A particle in a polyomino of 20 squares

· · A B C D ·
· E F G H I ·
· J K L M N O
· P Q · · · ·
R S · · · · ·
T · · · · · ·

A to T are unit squares. Bound the lowest eigenvalue λ of the continuum −∇² in the lettered region, with ψ = 0 on its walls. How much does λ rise when one square is removed?

Bounds, including those on each rise, are rounded outwards (lower ones down, upper ones up). Gaps and rises come from the printed bounds.

Enlarging the region lowers λ, so the enclosing 7×6 box gives λ ≥ π²(1/49 + 1/36) ≥ 0.4755. Rounding it into a disc of the same area 20 also lowers it (Faber–Krahn), so λ ≥ 2.4048²π/20 ≥ 0.9084. Along a wall-to-wall chord of length ℓ, the kinetic energy is at least π²/ℓ² per unit probability. Summed over the axis-parallel chords through a point, 1/ℓ² is 1/36 + 1/16 = 13/144 in J and K; 1/25 + 1/16 = 41/400 in E and F; 1/16 + 1/16 = 1/8 in A; 1/36 + 1/9 = 5/36 in L, M and N; 1/25 + 1/9 = 34/225 in G, H and I; 1/16 + 1/9 = 25/144 in B, C and D; and no less in O, P, Q, R, S and T. So λ ≥ 13π²/144 ≥ 0.8910.

The inscribed 4×3 rectangle ABCDFGHIKLMN gives λ ≤ 25π²/144 ≤ 1.714. A better trial state mixes the normalized ground states of three rectangles, each extended by zero: u₁ on ABCDFGHIKLMN (4×3, level 1.714), u₂ on EFGHIJKLMN (5×2, level 2.863) and u₃ on EFJKPQ (2×3, level 3.565). Where they overlap, (∫uᵢuⱼ, ∫∇uᵢ·∇uⱼ) is (0.753, 1.13) for u₁u₂; (0.0757, −0.283) for u₁u₃; (0.369, 0.551) for u₂u₃. These are rounded to the safe side, and ψ = 10u₁ + u₂ + 2u₃ has ∫ψ² ≥ 124.564 and ∫|∇ψ|² ≤ 202.007, so λ ≤ 1.622.

Hersch's method gives each shared edge its own number p, and adds p∫ψ² over that edge to the energy on one side and −p∫ψ² on the other, which changes nothing in total. Each square then separates into intervals with these Robin coefficients at their ends (∞ at walls), and λ is at least the lowest square's level. The table gives each interval's two coefficients and its ground state, with rounded constants and coordinates measured within the square, and adds up the exact levels, each rounded down.

square | x ends: ground state | y ends: ground state | level ≥
A | (∞, −0.39): sin(1.27x) | (−1.05, ∞): sinh(0.389(1−y)) | 1.622 − 0.152 = 1.470
B | (0.39, 0.17): cos(0.724x − 0.49) | (−0.66, ∞): sin(0.976(1−y)) | 0.524 + 0.953 = 1.477
C | (−0.17, 0.86): cos(0.663x + 0.25) | (−0.63, ∞): sin(1.02(1−y)) | 0.439 + 1.031 = 1.470
D | (−0.86, ∞): sin(0.639(1−x)) | (−0.61, ∞): sin(1.04(1−y)) | 0.408 + 1.082 = 1.490
E | (∞, −1.31): sinh(0.995x) | (0, ∞): cos(πy/2) | −0.990 + 2.467 = 1.477
F | (1.31, −0.29): sin(0.688x + 0.48) | (0.19, 1.05): cos(0.999y − 0.19) | 0.473 + 0.997 = 1.470
G | (0.29, 0.21): cos(0.692x − 0.40) | (0.44, 0.66): cos(0.999y − 0.41) | 0.478 + 0.997 = 1.475
H | (−0.21, 0.81): cos(0.597x + 0.34) | (0.6, 0.63): cos(1.06y − 0.52) | 0.356 + 1.113 = 1.469
I | (−0.81, ∞): sin(0.741(1−x)) | (0.4, 0.61): cos(0.960y − 0.39) | 0.548 + 0.922 = 1.470
J | (∞, −0.68): sin(0.949x) | (0.74, 0): cos(0.767(1−y)) | 0.900 + 0.588 = 1.488
K | (0.68, 0.19): cos(0.875x − 0.66) | (1.51, −0.19): sin(0.841y + 0.51) | 0.765 + 0.706 = 1.471
L | (−0.19, 0.2): sinh(0.167(1−x) + 1.2) | (∞, −0.44): sin(1.23y) | −0.028 + 1.503 = 1.475
M | (−0.2, 0.8): cos(0.604x + 0.32) | (∞, −0.6): sin(1.05y) | 0.365 + 1.108 = 1.473
N | (−0.8, 2.91): sinh(0.358(1−x) + 0.12) | (∞, −0.4): sin(1.26y) | −0.129 + 1.598 = 1.469
O | (−2.91, ∞): sinh(2.89(1−x)) | (∞, ∞): sin(πy) | −8.365 + 9.869 = 1.504
P | (∞, −0.39): sin(1.27x) | (2.05, −0.74): sinh(0.380y + 0.19) | 1.622 − 0.145 = 1.477
Q | (0.39, ∞): sin(1.79(1−x)) | (∞, −1.51): sinh(1.30y) | 3.189 − 1.696 = 1.493
R | (∞, −2.18): sinh(2.12x) | (2.91, ∞): sin(2.44(1−y)) | −4.486 + 5.969 = 1.483
S | (2.18, ∞): sin(2.32(1−x)) | (∞, −2.05): sinh(1.97y) | 5.401 − 3.890 = 1.511
T | (∞, ∞): sin(πx) | (∞, −2.91): sinh(2.89y) | 9.869 − 8.365 = 1.504

Hence λ ≥ 1.469, set by H and N. Subdividing tightens this. Each row below uses the optimal p on its grid for the lower bound, and Rayleigh–Ritz with piecewise biquadratic functions for the upper one. Graded parts grow as 1:3:5:… from both ends.

parts per side | numbers p | functions | lower | upper | gap/upper | time
1 | 27 | 55 | 1.474 | 1.549 | 4.8% | 7 ms
2 equal | 134 | 269 | 1.506 | 1.542 | 2.3% | 20 ms
4 equal | 588 | 1177 | 1.523 | 1.539 | 1.0% | 50 ms
8 equal | 2456 | 4913 | 1.5308 | 1.5376 | 0.44% | 0.2 s
8 graded | 2456 | 4913 | 1.5333 | 1.5370 | 0.24% | 0.2 s
16 graded | 10032 | 20065 | 1.5358 | 1.5369 | 0.072% | 1.4 s

The certificate's 1.469 closes 89% of the gap between Faber–Krahn's 0.9084 and the upper bound 1.5369.

Removing a square can only raise λ. The same method encloses the new level, here for seven of the squares, favouring the well-occupied ones, beside the (uncertified) probability that each held before. Rises are measured from [1.5358, 1.5369].

removed | probability | lower | upper | rise
A | 2.3% | 1.836 | 1.840 | 19% to 20%
B | 6.9% | 2.216 | 2.223 | 44% to 45%
C | 5.5% | 1.972 | 1.979 | 28% to 29%
F | 12% | 2.125 | 2.128 | 38% to 39%
G | 24% | 3.153 | 3.161 | 105% to 106%
H | 18% | 2.257 | 2.264 | 46% to 48%
L | 8.7% | 2.454 | 2.460 | 59% to 61%